The Hartree–Fock weight in triplet CaC, from energy moments

CaC has a bond of 2.30 Å, with z pointing from Ca to C. Ĥ is the Coulomb Hamiltonian of 6 electrons (20 more are frozen) in 8 orbitals: 7σ² 8σ² 3π² of Hartree–Fock (ROHF) in cc-pVTZ, and the 4 virtual combinations closest to the ANO-RCC-MB space. Its rounded integrals define a finite-basis problem, not the continuum one. Energies are in mEh, with totals counted from E(ROHF) = −714.438 Eh. The spin-averaged Fock levels are 7σ −672 (87% on C), 8σ −198 (60% on Ca), 3π −95 (96% on C), 9σ 39 (54% on Ca), 4π 76 (96% on Ca) and 10σ 185 (75% on Ca). Percentages are uncertified weights of orbitals on atoms and, below, of vectors in excitations i → a of the ROHF determinant (only the largest are listed).

ψ is the lowest of 384 ³A₂ states (in C₂v), with energy E₀. Bound w = |⟨Φ|ψ⟩|², for the ROHF determinant Φ, from its Lanczos coefficients a_k (diagonal) and b_k, which encode its energy moments, and a sharp floor under the second level. Bounds are rounded outwards. Widths are taken from the printed bounds; other table entries, intermediate steps and diagnostics use unrounded values.

As exceptions, (V/D)², the share of the variance and the share of the slack come from the printed numbers.

The second ³A₂ level (70% 8σ → 9σ), rounded down, is β = −7. A verified Cholesky factorization of Ĥ − β plus a rank-one term proves that only ψ lies below it (this step needs the whole matrix, and is not timed below). So w is Φ's whole weight below −7. These are the heaviest excitations in ψ, each with the norm V and mean energy D of its part of ĤΦ, and the first-order weight (V/D)² (all uncertified):
excitation | coupling V | energy D | (V/D)² | weight in ψ
8σ → 9σ | 24 | 10 | diverges | 0.16
8σ² → 9σ² | 101 | 184 | 0.30 | 0.14
8σ → 10σ | 2 | 184 | 0.00012 | 0.018
8σ² → 9σ 10σ | 30 | 300 | 0.010 | 0.010
8σ 3π → 9σ 4π | 55 | 425 | 0.017 | 0.0083

Their V² make up 49% of the variance, b₁² = 172.65². As the mean a₁ = 0 lies above β = −7, two moments allow w = 0. Next, a₂ = 594.76, so the Ritz values are 297.38 ∓ √(297.38² + 172.65²) = −46.48 and 641.24. As E₀ is below the first, averaging (Ĥ − 641.24)² in Φ gives w ≤ (172.65² + 641.24²)/687.72² ≈ 0.933 (Gauss). For the other side, the pivots of the Lanczos matrix minus β start from d₁ = 7, with d₂ = 594.76 + 7 − 172.65²/7 = −3656.5. Closing the chain with a* = β + b₂²/d₂ = −7 + 440.75²/(−3656.5) = −60.1 makes β an eigenvalue, with the levels −303.1, −7 and 844.7 (Gauss–Radau) and the lowest eigenvector (1, −1.7556, 3.1845). No spectrum with these moments has less weight below β (Chebyshev–Markov–Stieltjes), so w ≥ 1/(1 + 1.7556² + 3.1845²) ≈ 0.070.

Repeating this for 10 steps (1 ms to find a_k and b_k), the lowest levels also enclose E₀ (Lehmann, Ritz). The last column uses the uncertified w = 0.6287:
k | a_k | b_k | d_k | a* | E₀ ≥ | E₀ ≤ | w ≥ | w ≤ | width/(1 − w)
1 | 0 | 173 | 7 | 4251 | none | 0 | 0 | 1 | 2.7
2 | 595 | 441 | −3657 | −60 | −303.2 | −46.4 | 0.070 | 0.933 | 2.3
3 | 1072 | 809 | 1132 | 572 | −161.5 | −61.4 | 0.194 | 0.873 | 1.8
4 | 1899 | 1047 | 1327 | 819 | −119.0 | −70.1 | 0.325 | 0.819 | 1.3
5 | 2299 | 1242 | 1480 | 1035 | −101.4 | −74.9 | 0.434 | 0.779 | 0.93
6 | 2395 | 1136 | 1360 | 941 | −92.6 | −78.2 | 0.519 | 0.746 | 0.61
7 | 1719 | 739 | 778 | 695 | −88.7 | −81.1 | 0.569 | 0.709 | 0.38
8 | 1449 | 776 | 754 | 791 | −87.0 | −82.9 | 0.595 | 0.682 | 0.23
9 | 1712 | 929 | 921 | 931 | −86.2 | −83.8 | 0.611 | 0.666 | 0.15
10 | 1786 | 912 | 855 | 966 | −85.8 | −84.4 | 0.619 | 0.654 | 0.094

At k = 3, 64% of the slack is in the lower bound, whose spectrum puts 0.75 at −7. The true second level has 0.14, and the heaviest excited levels have 0.14 at −6 (70% 8σ → 9σ), 0.044 at 48 (33% 3π → 4π) and 0.062 at 93 (30% 8σ² → 9σ²), uncertified. Lowering β to −46 or −70 would leave w ≥ 0.005 or 0. Knowing E₀ = −85.36 would give Gordon's w ≤ 1/(1 + (85.36/172.65)²) ≈ 0.804, and then [0.421, 0.724] at k = 2, [0.531, 0.690] at k = 3 and [0.581, 0.670] at k = 4.

Varying Ca–C, with new orbitals each time:
Ca–C | b₁ | a₂ | b₂ | β | w ≥ (Cantelli) | w at k = 2 | w later | heaviest excitation
2.00 Å | 171 | 603 | 493 | −6 | none | [0.057, 0.935] | [0.6493, 0.6525] at k = 13 | 17% 8σ → 9σ
2.30 Å | 173 | 595 | 441 | −7 | none | [0.070, 0.933] | [0.6279, 0.6310] at k = 14 | 16% 8σ → 9σ
2.70 Å | 158 | 616 | 382 | 4 | 0.0006 | [0.142, 0.945] | [0.6485, 0.6518] at k = 14 | 13% 8σ → 9σ
3.10 Å | 148 | 623 | 337 | 11 | 0.005 | [0.223, 0.952] | [0.7470, 0.7521] at k = 12 | 6.9% 8σ → 9σ
3.70 Å | 143 | 614 | 301 | 16 | 0.012 | [0.305, 0.954] | [0.8651, 0.8687] at k = 11 | 5.0% 8σ² → 4π²

So w is lower at 2.30 Å than at any other value shown.